Lower bounds from smaller clusters, for an exciton on a neutral donor with hole mass 1 and electron mass 1.25 in a plane

Four point charges move in a continuous plane, with H = Σ pᵢ²/2mᵢ + Σᵢ<ⱼ qᵢqⱼ/rᵢⱼ and ħ = 1. Particles 1 to 4 have charges +1, −1, −1, +1 and masses ∞, 1.25, 1.25, 1. E is the bottom of the spectrum, with identical particles symmetric in space. Labels such as 12 name groups of particles. Bound E by splitting H.

Bounds are rounded outwards (lower ones down, upper ones up). Gaps, and percentages of them, come from the printed numbers.

If H is split into pieces, E is at least the sum of their ground energies. An attraction −g/r with kinetic energy νk²/2, where the momentum k is conjugate to the separation, has the ground energy −2g²/ν. An isolated pair has ν = 1/mᵢ + 1/mⱼ:
attracting pairs | g | ν | energy alone
12, 13 | 1 | 0.8 | −2.5
24, 34 | 1 | 1.8 | −10/9

Drop the repulsions (14, 23) and divide each particle's kinetic energy equally among its attractions. Rounded down, the pairs get ν₁₂ = ν₁₃ = 0.4; ν₂₄ = ν₃₄ = 0.9, so E ≥ −2[2 × 1/0.4 + 2 × 1/0.9] ≥ −14.445. Better, particle 2 gives 0.81 to 12 and 0.19 to 24; 3 gives 0.81 to 13 and 0.19 to 34; 4 gives 0.5 to 24 and 0.5 to 34. Then ν₁₂ = ν₁₃ = 0.648; ν₂₄ = ν₃₄ = 0.652, and E ≥ −2[2 × 1/0.648 + 2 × 1/0.652] ≥ −12.308.

Any combination Σcₙpₙ with cⱼ − cᵢ = 1 (and c₁ = 0) is conjugate to the separation of i and j. A semidefinite program picks
k₁₂ = p₂ + 0.043p₃ + 0.239p₄, ν₁₂ = 0.678
k₁₃ = 0.043p₂ + p₃ + 0.239p₄, ν₁₃ = 0.678
k₂₄ = −0.331p₂ + 0.085p₃ + 0.669p₄, ν₂₄ = 1.028
k₃₄ = 0.085p₂ − 0.331p₃ + 0.669p₄, ν₃₄ = 1.028
To three decimals, Σνk² is 0.799p₂² + 0.799p₃² + 0.998p₄² + 0.001p₂·p₃, and twice the kinetic energy is 0.8p₂² + 0.8p₃² + p₄². Unrounded, the latter minus the former is positive semidefinite. So E ≥ −2[2 × 1/0.678 + 2 × 1/1.028] ≥ −9.791.

A triple can also keep part of a repulsion. Each takes a positive part of the kinetic form, which fixes its three ν (rounded here, with their shares of the isolated values; the rest of each is spent in triples that lack that pair). Its energy is at least inf (hφ)/φ for its Hamiltonian h and any φ > 0 (Barta). Here log φ is a polynomial of 255 terms in compactified distances, and Bernstein expansions verify the infimum. With optimized shares:
123: potential −0.67/r₁₂ − 0.67/r₁₃ + 0.81/r₂₃, with ν₁₂ = 0.4638 (58%), ν₁₃ = 0.4638 (58%), ν₂₃ = 0.7034 (44%). Its pair 12 alone would have −1.936, and the triple is above −1.9786.
124 (and likewise 134): potential −0.33/r₁₂ − 0.77/r₂₄ + 0.5/r₁₄, with ν₁₂ = 0.3163 (40%), ν₂₄ = 1.0485 (58%), ν₁₄ = 0.2740 (27%). Its pair 24 alone would have −1.131, and the triple is above −1.1521.
234: potential −0.23/r₂₄ − 0.23/r₃₄ + 0.19/r₂₃, with ν₂₄ = 0.3754 (21%), ν₃₄ = 0.3754 (21%), ν₂₃ = 0.0219 (1.4%). Its pair 24 alone would have −0.2818, and the triple is above −0.4090.
So E ≥ −1.9786 − 2 × 1.1521 − 0.4090 ≥ −4.692.

From above, 200 correlated Gaussians give E ≤ −4.018, in ball arithmetic. Relative to that energy:
pieces | E ≥ | gap | seconds
pairs, equal shares | −14.445 | 260% | –
pairs, tuned shares | −12.308 | 206% | –
pairs, mixed momenta | −9.791 | 144% | 0.01
triples | −4.692 | 17% | 130
Thus −4.692 ≤ E ≤ −4.018, from the row for triples. Triples close 88% of the gap that pairs leave.

The rest is uncertified. The triples' own trial energies add up to −4.613, so up to about 12% of their gap comes from bounding them, and the rest from the splitting. With the repulsions dropped, the best triples would give about −9.35. In the Gaussian state the repulsion is 1.49 (14) and 1.70 (23), or 55% of the pairs' gap of 5.773. Each triple's mean in that state exceeds its bound. The last column is the loss, relative to |E|, of the best splitting without that triple and its copies.
triple | mean | excess, over all copies | loss without it
123 | −1.7921 | 0.1865 | 25%
124 (×2) | −0.9806 | 0.3430 | 50%
234 | −0.2652 | 0.1438 | 6.1%

The relaxations' optimal ⟨1/r⟩, beside the Gaussian state's:
pairs | coupling | pairs' optimum | triples' optimum | Gaussians
12, 13 | −1 | 5.90 | 3.6 | 3.70
14 | +1 | dropped | 1.3 | 1.49
23 | +1 | dropped | 1.2 | 1.70
24, 34 | −1 | 3.89 | 2.2 | 1.91